Sturmian bounds for HeH₅⁶⁺ as a piece of the body-centred cubic lattice

Nuclei 1–6, of charges 2, 1, 1, 1, 1, 1, are fixed at (0,0,1), (1,1,0), (1,3,0), (1,3,2), (2,2,1) and (3,3,2), in units of 1.2/√3. An electron in ℝ³, at distances r₁, …, r₆ from them, has H = −½Δ − 2/r₁ − 1/r₂ − … − 1/r₆ in atomic units. We enclose its ground energy E.

Bounds are rounded outwards (lower ones down, upper ones up), and the ratios Mv/v up for E's lower bound and down for its upper one. Gaps and percentages of −E come from the printed bounds.

The point group is C₁, and no two sites are equivalent. The table gives the distances Rᵢⱼ, the potential of the other charges Zⱼ, and ⟨H⟩ (rounded up) in each nucleus's own 1s orbital. Distances, overlaps and matrices are shown rounded, but used unrounded.
site | to 1 | to 2 | to 3 | to 4 | to 5 | to 6 | Σ Zⱼ/Rᵢⱼ | 1s energy
1 | 0 | 1.2 | 2.30 | 2.30 | 1.96 | 3.02 | 2.55 | −4.52
2 | 1.2 | 0 | 1.39 | 1.96 | 1.2 | 2.4 | 4.15 | −4.00
3 | 2.30 | 1.39 | 0 | 1.39 | 1.2 | 1.96 | 3.66 | −3.71
4 | 2.30 | 1.96 | 1.39 | 0 | 1.2 | 1.39 | 3.66 | −3.71
5 | 1.96 | 1.2 | 1.2 | 1.2 | 0 | 1.2 | 4.35 | −4.12
6 | 3.02 | 2.4 | 1.96 | 1.39 | 1.2 | 0 | 3.14 | −3.32
Site 1 gives E ≤ −4.52, and merging all 7 units of charge gives E ≥ −24.5.

In the inner product of −½Δ + k²/2, k/rᵢ = Σₙ Pᵢₙ/n, where Pᵢₙ projects on the n² Sturmians of shell n about site i (hydrogen orbitals, all with exponent k). So H ≥ −k²/2 exactly when K = Σ ZᵢPᵢₙ/n is at most k (Birman–Schwinger). Past shell N, replacing 1/n by 1/(N+1) raises K and gives a lower bound on E, while replacing it by 0 gives an upper bound. As Σₙ Pᵢₙ = 1, either leaves a finite matrix.

For N = 1, K ≤ 3.5 + ½Σ ZᵢPᵢ₁, and that sum's nonzero eigenvalues are those of Mᵢⱼ = S(Rᵢⱼ)Zⱼ, with the overlap S(R) = (1+kR)e^(−kR). For a positive v, the top one lies between the least and greatest (Mv)ᵢ/vᵢ (Collatz–Wielandt). At k = 4.6, S(1.2) = 0.026, S(1.39) = 0.013, S(1.96) = 0.0012 and the rest are under 0.0005. Here are M and a v:
M | 1 | 2 | 3 | 4 | 5 | 6 | v | Mv/v
1 | 2 | 0.026 | <0.001 | <0.001 | 0.001 | <0.001 | 1 | 2.028
2 | 0.052 | 1 | 0.013 | 0.001 | 0.026 | <0.001 | 1 | 1.093
3 | 0.001 | 0.013 | 1 | 0.013 | 0.026 | 0.001 | 1 | 1.054
4 | 0.001 | 0.001 | 0.013 | 1 | 0.026 | 0.013 | 1 | 1.054
5 | 0.002 | 0.026 | 0.026 | 0.026 | 1 | 0.026 | 1 | 1.107
6 | <0.001 | <0.001 | 0.001 | 0.013 | 0.026 | 1 | 1 | 1.041
So K ≤ 3.5 + 2.028/2 ≤ 4.6, and E ≥ −10.58.
For the upper bound, K ≥ Σ ZᵢPᵢ₁. At k = 2.15, S(1.2) = 0.271, S(1.39) = 0.202, S(1.96) = 0.077, S(2.30) = 0.042, S(2.4) = 0.035 and S(3.02) = 0.011. Here are M and a v:
M | 1 | 2 | 3 | 4 | 5 | 6 | v | Mv/v
1 | 2 | 0.271 | 0.042 | 0.042 | 0.077 | 0.011 | 7 | 2.213
2 | 0.543 | 1 | 0.202 | 0.077 | 0.271 | 0.035 | 4 | 2.301
3 | 0.085 | 0.202 | 1 | 0.202 | 0.271 | 0.077 | 2 | 2.349
4 | 0.085 | 0.077 | 0.202 | 1 | 0.271 | 0.202 | 2 | 2.162
5 | 0.154 | 0.271 | 0.271 | 0.271 | 1 | 0.271 | 3 | 2.173
6 | 0.023 | 0.035 | 0.077 | 0.202 | 0.271 | 1 | 1 | 2.673
So K reaches 2.162 ≥ 2.15, and E ≤ −2.31125.

More shells, with k tuned, give these bounds in interval arithmetic.
N | functions | tail 7/(N+1) | lower | upper | gap/(−E) | time
1 | 6 | 7/2 | −10.2 | −2.4 | 157% | 20 ms
2 | 30 | 7/3 | −6.80 | −3.40 | 69% | 20 ms
3 | 84 | 7/4 | −5.59 | −4.26 | 27% | 30 ms
4 | 180 | 7/5 | −5.18 | −4.71 | 9.5% | 50 ms
6 | 546 | 1 | −5.03 | −4.91 | 2.4% | 0.2 s
8 | 1224 | 7/9 | −5.001 | −4.952 | 0.99% | 1.3 s
9 | 1710 | 7/10 | −4.995 | −4.960 | 0.71% | 2.7 s
From N = 6 to 9 the gap falls like N^−3.0. The upper bound passes site 1's −4.52 by N = 4. An uncertified Ritz calculation in 303 Gaussians gives −4.981.

A cut only misprices the weight beyond it. Here, uncertified, are the N = 9 trial state's weights ⟨Pᵢₙ⟩ in percent, the Gaussians' ⟨1/rᵢ⟩ = −∂E/∂Zᵢ, and the same derivative of the N = 2 lower bound.
site | n=1 | 2 | 3 | 4 | 5 | 6 | n>6 | ⟨1/rᵢ⟩ | at N=2
1 | 28.2 | 21.0 | 21.9 | 17.4 | 8.1 | 1.9 | 1.5 | 1.11 | 3.55
2 | 25.4 | 37.8 | 24.1 | 8.3 | 2.1 | 0.6 | 1.7 | 1.09 | 1.29
3 | 9.4 | 25.1 | 32.1 | 17.4 | 7.0 | 3.5 | 5.5 | 0.764 | 1.19
4 | 7.6 | 21.0 | 30.0 | 21.3 | 10.1 | 3.9 | 6.1 | 0.710 | 1.19
5 | 24.3 | 32.3 | 22.4 | 10.7 | 4.9 | 1.7 | 3.7 | 1.01 | 1.20
6 | 2.2 | 9.6 | 22.2 | 25.7 | 17.3 | 9.7 | 13.3 | 0.529 | 1.19
So ⟨−½Δ⟩ ≈ −4.981 + 2×1.11 + 1.09 + 0.764 + 0.710 + 1.01 + 0.529 ≈ 1.3. Cutting only some sites from 6 shells to 2 drops the lower bound from −5.027 to −5.309 for {6} (5.7% of −E), −5.225 for {4} (4.0%), −5.208 for {3} (3.6%), −5.203 for {1} (3.5%), −5.160 for {5} (2.7%) and −5.084 for {2} (1.1%).

Multiplying every length by t, at N = 6, with the nuclear repulsion U ≥ 12.02/t:
t | E | gap/(−E) | E + U at least
0.25 | [−12.393, −12.370] | 0.19% | 35.6
0.5 | [−8.151, −8.116] | 0.43% | 15.8
0.75 | [−6.161, −6.103] | 0.95% | 9.86
1 | [−5.03, −4.91] | 2.4% | 6.99
1.25 | [−4.38, −4.12] | 6.3% | 5.23
1.5 | [−4.06, −3.56] | 14% | 3.95
2 | [−3.81, −2.80] | 36% | 2.20
E rises with t (Lieb–Simon), so each row's lower bound holds out to the next, starting from −24.5 at t = 0. That keeps E + U above He⁺'s −2 for all t ≤ 2.